Weighted clusters for the spin-1/2 ring-exchange model on the triangle-decorated triangular lattice, J = (1, 1), K = 0.5

Spins 1/2 sit on the infinite triangular lattice with an extra site joined to both ends of every bond. Its 2D cell has four sites (A, B1 to B3), and A(1,0) is A shifted by (1,0) cells. Each cell's nine bonds form two symmetry classes:
class 1, J₁ = 1: A–A(1,0), A–A(0,1), A–A(1,−1) (original bonds, making a connected net)
class 2, J₂ = 1: A–B1, A–B1(1,−1), A–B2, A–B2(0,1), A–B3, A–B3(−1,0) (making a connected net)
H = Σ J Sᵢ·Sⱼ + K Σ R counts each bond once, with K = 0.5 and ħ = 1. Each cell has a term R on the rings A–A(0,1)–A(1,0)–A(1,−1), A–A(0,1)–A(1,1)–A(1,0) and A–A(1,−1)–A(2,−1)–A(1,0). It is the cyclic permutation of the four spins plus its inverse. Bound the ground-state energy per site, e.

Bounds are rounded outwards (lower ones down, upper ones up). Unless stated otherwise, gaps and percentages come from the printed numbers.

Let c₁, c₂ be the means of ⟨S·S⟩ over each class and r that of ⟨R⟩ over the rings. Then e = 0.75 c₁ + 1.5 c₂ + 0.375 r. One bond has S·S = −3/4, 1/4 at total spin 0, 1, with levels −0.75, 0.25. R lies between −2 and 2. Term by term, e ≥ −(9/4) × 0.75 − (3/4) × 1 = −2.4375.

Any state bounds e from above. These repeat a unit along the given cell vectors, perhaps with commuting or disjoint gates on top, so that interval arithmetic can evaluate them on the infinite lattice.
optimized unit | repeated by | e ≤
16 unentangled spins | (2,0) (0,2) | −0.3623
one 16-site cluster | (2,0) (0,2) | −0.4202
one 16-site cluster joined by one 4-site gate | (2,−2) (1,1) | −0.4442

For Anderson's cluster bound, spread one cell's total couplings, 3 for c₁, 6 for c₂ and 1.5 for r, over the matching terms in a cluster, to make an operator W. Averaged over its symmetry copies, ⟨W⟩ = 4e in the ground state, so e ≥ λ/4 for its lowest eigenvalue λ. The weights can be tuned, and other terms added with weights that cancel over equivalent places, since neither changes that average. These are six of 50 clusters tried with tuned weights, each the best trade-off of bound and simplicity in its size range, except V, picked as a weaker contrast:
I, a class-1 triangle with four of its 24 neighbours: A, A(1,0), A(0,1), B3, B1(1,0), A(1,1), A(1,−1)
II, a class-1 triangle with six of its 24 neighbours: A, A(1,0), A(0,1), B3, B1(1,0), A(1,1), A(1,−1), A(2,0), A(2,−1)
III, A with ten of its twelve neighbours: A, B3(−1,0), A(−1,0), A(0,−1), A(−1,1), B1, B2, A(0,1), A(1,−1), A(1,0), B3
IV, a class-1 triangle with ten of its 24 neighbours: A, A(1,0), A(0,1), B2(0,1), B3, B1(1,0), A(1,1), A(1,−1), A(2,0), A(2,−1), A(−1,1), B2(1,0), B2(1,1)
V, A with its twelve neighbours: A, A(1,0), A(−1,0), A(0,1), A(0,−1), A(1,−1), A(−1,1), B1, B2, B3, B2(0,1), B3(−1,0), B1(1,−1)
VI, B1 with its two neighbours and twelve further sites: B1, A, A(−1,1), A(−1,0), A(0,1), A(1,−1), A(−2,2), A(1,0), A(0,−1), A(−2,1), A(−1,2), B2(0,1), B3(−1,0), B2(−1,1), B3(−1,1)

The table has certified lower bounds on e, with the number of free weights in brackets. The gap is from a row's best bound to the best trial state's energy, relative to 0.5380, that state's depth below the infinite-temperature energy 0.09375.
cluster | sites | bonds by class | equal weights | tuned weights | added pair terms | added four-site terms | gap | seconds
I | 7 | 7+4 | −1.1752 | −1.0626 (4) | −1.0578 (5) | −0.9899 (14) | 101% | 0.1
II | 9 | 12+4 | −1.0635 | −0.8323 (9) | −0.8259 (14) | −0.7895 (108) | 64% | 1
III | 11 | 12+8 | −0.9304 | −0.7715 (14) | −0.7691 (27) | not run | 60% | 0.8
IV | 13 | 14+10 | −0.8210 | −0.7308 (14) | −0.7193 (33) | not run | 51% | 3
V | 13 | 12+12 | −0.8342 | −0.7394 (2) | none free | −0.7205 (5) | 51% | 1
VI | 15 | 19+10 | −0.7899 | −0.6945 (10) | −0.6899 (24) | not run | 46% | 14
On VI, tuned weights close 28% of the gap from −0.7899 and added pair terms 1.3%.

Number the sites of VI from 1 to 15. Each row's terms share its weight evenly.
for | terms | equal weight | mean in a ground state of that W | tuned weight
c₁ | 2–3 | 3/19 | 0.124 | 0.48
c₁ | 2–4, 2–5, 3–4, 3–5 | 12/19 | 0.062 | 1.52
c₁ | 2–6, 3–7 | 6/19 | 0.175 | 0.41
c₁ | 2–8, 2–9, 3–10, 3–11 | 12/19 | −0.141 | 0.6
c₁ | 4–9, 4–10, 5–8, 5–11 | 12/19 | −0.344 | −0.15
c₁ | 6–8, 6–9, 7–10, 7–11 | 12/19 | −0.403 | 0.14
c₂ | 1–2, 1–3 | 1.2 | −0.360 | 1.51
c₂ | 2–12, 2–13, 3–14, 3–15 | 2.4 | −0.358 | 2.78
c₂ | 4–13, 4–14, 5–12, 5–15 | 2.4 | −0.292 | 1.71
r | 4–3–5–2 | 3/22 | 0.573 | 0.17
r | 3–2–8–5, 3–11–5–2, 4–3–2–9, 10–4–2–3 | 6/11 | −0.421 | 0.78
r | 2–5–8–6, 4–9–6–2, 7–3–5–11, 10–7–3–4 | 6/11 | −0.811 | 0.41
r | 9–2–8–6, 10–7–11–3 | 3/11 | −0.466 | 0.14
Equal weights let r be −0.811 on 2–5–8–6 but 0.573 on the equivalent 4–3–5–2. Tuning gives these two terms the weights 0.10 and 0.17, and both means become −0.800 in a mixture of the tuned W's lowest states. For total Sᶻ = 1/2, 3/2, 5/2, 7/2, 9/2, W's lowest levels are −2.7783, −2.7779, −2.7779, −2.7775, −2.7466, and no other sector goes below the least of them. With these rounded weights, interval Cholesky factorization proves W ≥ −2.7783, so e ≥ −0.6946. The table's −0.6945 comes from a separate certificate, with the weights tuned to seven decimals.

That optimum still tells apart operators that the lattice makes equivalent. Added terms equalize the sets (a), (b) and (c) in turn, each the best of up to four tried, using four of the 14 further free weights.
set | added terms | mean just before its turn | weight
(a) | S·S on 1–4, 1–5 | 0.019 | 0.2
(a) | S·S on 2–14, 2–15, 3–12, 3–13 | −0.014 | −0.31
(a) | S·S on 8–12, 9–13, 10–14, 11–15 | 0.050 | 0.11
(b) | S·S on 1–12, 1–13, 1–14, 1–15 | 0.114 | 0.16
(b) | S·S on 12–15, 13–14 | 0.082 | −0.16
(c) | S·S on 6–10, 6–11, 7–8, 7–9 | 0.085 | 0.08
(c) | S·S on 8–10, 9–11 | 0.027 | −0.08
The 13 earlier weights are now 0.38, 1.54, 0.44, 0.62, −0.09, 0.11, 1.51, 2.91, 1.58, 0.15, 0.81, 0.41, 0.13. With this rounding, W ≥ −2.7692, so e ≥ −0.6923, a gain of 0.0023. With unrounded weights, the three steps bring 52%, 23% and 25% of the gain. The table's −0.6899 comes from a separate certificate, with all 24 free weights tuned to seven decimals.

The best lower bound is the table's entry for VI with added pair terms, whose certificate isn't printed. So −0.6899 ≤ e ≤ −0.4442, which is 0.0819 to 0.3276 below the unentangled state's −0.3623.
uncertified mean | optimum of cluster VI | best trial state | difference × coefficient in e
c₁ | −0.0906 | −0.0936 | −0.0023
c₂ | −0.2183 | −0.1700 | 0.0725
r | −0.7852 | −0.3177 | 0.1753
The last column adds up to 0.2455, which differs from cluster VI's gap of 0.2457 owing to rounding.

Retuning cluster IV, without added terms, at other values of K gives these bounds, beside its uncertified means:
K | e ≥ | c₁ | c₂ | r
−0.1 | −0.5430 | 0.11 | −0.36 | 1.27
0.1 | −0.4982 | −0.07 | −0.27 | −0.50
0.3 | −0.5964 | −0.09 | −0.23 | −0.80
0.7 | −0.8831 | −0.10 | −0.17 | −1.05
0.9 | −1.0435 | −0.11 | −0.15 | −1.09
1.3 | −1.3768 | −0.11 | −0.13 | −1.13
Used as a trial state at another K, the original ground state has energy e + (0.75 r)(K − 0.5), which can't be below that row's bound. Since e ≤ −0.4442, K = 1.3 gives r ≥ (−1.3768 + 0.4442)/0.6 ≥ −1.555 and K = 0.1 gives r ≤ (−0.4982 + 0.4442)/(−0.3) ≤ 0.180.